Bazley's bounds for two electrons on a 3-sphere

Two electrons on the surface of a 3-sphere in ℝ⁴ have H = −½(∇₁² + ∇₂²) + V, with V = 2/r along the chord r, for unit radius. For a radius of 2 bohr the energy is E/4 hartree. E is the lowest level of symmetry ¹S, whose states are functions of r alone.

Bounds are rounded outwards (lower ones down, upper ones up). Gaps and other percentages come from the printed numbers.

Write the state as f(r) times the free state with orbital momenta 0 and 0. On f, H = K + V, and means ⟨…⟩ have the weight r²(4 − r²)^(1/2) on [0, 2]. Here Krᵏ = ¼k(k + 4) rᵏ − k(k + 1) rᵏ⁻², so Kr² = −6 + 3r² and Kr⁴ = −20r² + 8r⁴. ⟨Krᵏ⟩ = 0 and ⟨r⟩ = μ = (64/15)/π ≈ 1.358122 give ⟨r⁻¹⟩ = (5/8)μ, ⟨r²⟩ = 2, ⟨r³⟩ = (16/7)μ, ⟨r⁴⟩ = 5, ⟨r⁵⟩ = (128/21)μ, ⟨r⁶⟩ = 14, ⟨r⁷⟩ = (4096/231)μ, ⟨r⁸⟩ = 42 and ⟨r⁹⟩ = (163840/3003)μ.

K has eigenfunctions f₀ = 1, f₁ = 1 − (1/2)r² and f₂ = 1 − (4/3)r² + (1/3)r⁴, at 0, 3 and 8, and ⟨f₁²⟩ = ⟨1 − r² + (1/4)r⁴⟩ = 1 − 2 + 5/4 = 1/4 and ⟨f₂²⟩ = ⟨1 − (8/3)r² + (22/9)r⁴ − (8/9)r⁶ + (1/9)r⁸⟩ = 1 − 16/3 + 110/9 − 112/9 + 14/3 = 1/9. If P projects on the first n, Schwarz's inequality gives Bazley's V ≥ P(PV⁻¹P)⁻¹P. K plus this smaller operator is an n × n matrix with all other levels untouched, so its levels are lower bounds. V⁻¹ = r/2 needs
⟨f₀|r|f₀⟩ = ⟨r⟩ = μ
⟨f₀|r|f₁⟩ = ⟨r − (1/2)r³⟩ = μ − (8/7)μ = −(1/7)μ
⟨f₁|r|f₁⟩ = ⟨r − r³ + (1/4)r⁵⟩ = μ − (16/7)μ + (32/21)μ = (5/21)μ
⟨f₀|r|f₂⟩ = ⟨r − (4/3)r³ + (1/3)r⁵⟩ = μ − (64/21)μ + (128/63)μ = −(1/63)μ
⟨f₁|r|f₂⟩ = ⟨r − (11/6)r³ + r⁵ − (1/6)r⁷⟩ = μ − (88/21)μ + (128/21)μ − (2048/693)μ = −(5/99)μ
⟨f₂|r|f₂⟩ = ⟨r − (8/3)r³ + (22/9)r⁵ − (8/9)r⁷ + (1/9)r⁹⟩ = μ − (128/21)μ + (2816/189)μ − (32768/2079)μ + (163840/27027)μ = (15/143)μ.
Normalized, V⁻¹ ≈ [[0.6791, −0.1940, −0.03234], [−0.1940, 0.6467, −0.2058], [−0.03234, −0.2058, 0.6411]], which is inverted before rounding.
n = 1 gives the level 2/(μ) ≈ 1.473 < 3, so E ≥ 1.472.
For n = 2, inverting and adding K gives [[1.6107, 0.4832], [0.4832, 4.6912]], with lowest eigenvalue 3.15095 − √(1.54025² + 0.4832²) ≈ 1.537 < 8, so E ≥ 1.536.
For n = 3, inverting and adding K gives [[1.6516, 0.5814, 0.2699], [0.5814, 4.9268, 0.6478], [0.2699, 0.6478, 9.7814]], with lowest eigenvalue 1.548 < 15, so E ≥ 1.548.

From above, ⟨1/r − (1/2)r⟩ = (5/8)μ − (1/2)μ = (1/8)μ and ⟨1/r − r + (1/4)r³⟩ = (5/8)μ − μ + (4/7)μ = (11/56)μ give the Ritz matrix [[1.6977, 0.6791], [0.6791, 5.1342]], with lowest eigenvalue 3.41595 − √(1.71825² + 0.6791²) ≈ 1.568. Here are the bounds on E, with gaps relative to V's shift of this level, about 1.56.
n | lower | upper | gap
1 | 1.472 | 1.698 | 14%
2 | 1.536 | 1.569 | 2.1%
4 | 1.5527 | 1.5599 | 0.46%
8 | 1.5571 | 1.5589 | 0.12%
16 | 1.55829 | 1.55871 | 0.027%
32 | 1.55858 | 1.55869 | 0.0071%
The last step divides the gap by 0.027/0.0071 ≈ 3.8 ≈ 2^1.9, and 97% of the rest is the lower bound's, measured from the middle of the final enclosure. Even functions miss the cusp f′(0)/f(0) = 1. Inner projections and Rayleigh–Ritz on 4 powers of r, odd ones included (10 ms), give 1.558686935 ≤ E ≤ 1.558687010.